Consistent marginals for a spin-1 Heisenberg strip with four sites, one triangle and one pendant spin per cell

Each cell n ∈ ℤ has spins aₙ, bₙ, cₙ and dₙ of length 1 (ħ = 1), and

H = Σₙ [aₙ·bₙ − aₙ·cₙ − bₙ·cₙ + cₙ·dₙ + cₙ·cₙ₊₁].

Bound the ground-state energy per cell, e, by requiring a cluster's density matrix to look translation invariant.

Gaps and percentages come from the printed, rounded numbers. A tiny safety margin can put a bound just below a level that is a round number.

On the consecutive sites b₁, c₁, d₁, a₂, b₂, c₂ (written b₁…c₂), sharing each term equally among its copies gives

K = a₂·b₂ − a₂·c₂ − (1/2) (b₁·c₁ + b₂·c₂) + c₁·d₁ + c₁·c₂,

whose translates add up to H. The lowest sectors of K begin at −5.6421 for total spin 0 (15 multiplets), −5.471 for 1 (36) and −5.093 for 2 (40). So e ≥ −5.643 (bounds are verified and rounded outwards). Averaged over translations, the true state has the same reduced density matrix (marginal) on b₁c₁ and b₂c₂, and minimizing ⟨K⟩ under that condition raises the bound to −5. To see what matters, each row below requires one more operator to have the same mean on all its copies in the cluster. Each was picked for its gain and simplicity, from up to 13 tried at that step.

operator | copies' means in the previous optimal density matrix | e ≥ | part of the full gain so far
bₙ·cₙ | 1.00, −0.56 | −5 | 100%

The multipliers of these conditions add terms that cancel between translates. Rounded, they give the certificate

K′ = a₂·b₂ − a₂·c₂ − b₂·c₂ + c₁·d₁ + c₁·c₂.

The cluster also holds b₁, which this operator leaves free but the sectors count. The lowest sectors of K′ begin at −5.00000 for total spin 0, −5.00000 for 1 and −5.00000 for 2. So e ≥ −5.00001. The last row's −5 was confirmed in exact arithmetic, in a separate certificate.

Matrix-product states of bond dimension χ give e ≤ −4.260 (χ = 2), −4.452 (χ = 4), −4.566 (χ = 8), −4.603 (χ = 16) and −4.611 (χ = 32). The best product state found has −3.500, so the correlation energy is about 1.111. The table's three lower bounds impose no condition, equal means for the terms of H, and equal marginals. The gap from the third to −4.611 is given relative to the correlation energy.

best cluster tried of each length | states | no condition | terms of H | marginals | gap | time
c₁…c₂ | 243 | −5 | −5 | −5 | 35% | 0.6 s
b₁…c₂ | 729 | −5.643 | −5 | −5 | 35% | 0.4 s
a₁…c₂ | 2187 | −5.00001 | −5.00001 | −5.00001 | 35% | 0.9 s
b₁…a₃ | 6561 | −5.468 | −5.00001 | −5.00001 | 35% | 4 s

Hence −5 ≤ e ≤ −4.611. The lower bound comes from the marginals on c₁…c₂, by a separate certificate that is not printed. On b₁…a₃, operators outside H add nothing to the digits of −5.00001.

uncertified mean | optimum on 6 spins | on 8 | trial state
aₙ·bₙ | −2.000 | −2.000 | −2.000
aₙ·cₙ | 0.000 | 0.000 | 0.0002
bₙ·cₙ | 0.000 | 0.000 | −0.0001
cₙ·dₙ | −1.500 | −1.500 | −1.570
cₙ·cₙ₊₁ | −1.500 | −1.500 | −1.041

With coefficient g on O = aₙ·bₙ + cₙ·dₙ + cₙ·cₙ₊₁, equal marginals within b₁…a₃ and freshly optimized trial states with χ ≤ 16 give:

g | e ≥ | e ≤ | product state | gap | ⟨O⟩ at the optimum | in the trial state
0.25 | −2.394 | −2.338 | −2.250 | 64% | −1.612 | −1.381
0.5 | −2.879 | −2.730 | −2.500 | 65% | −3.800 | −3.492
1 | −5.00001 | −4.603 | −3.500 | 36% | −5.000 | −4.604
1.5 | −7.501 | −6.905 | −4.833 | 29% | −5.000 | −4.604
2 | −10.001 | −9.207 | −6.250 | 27% | −5.000 | −4.604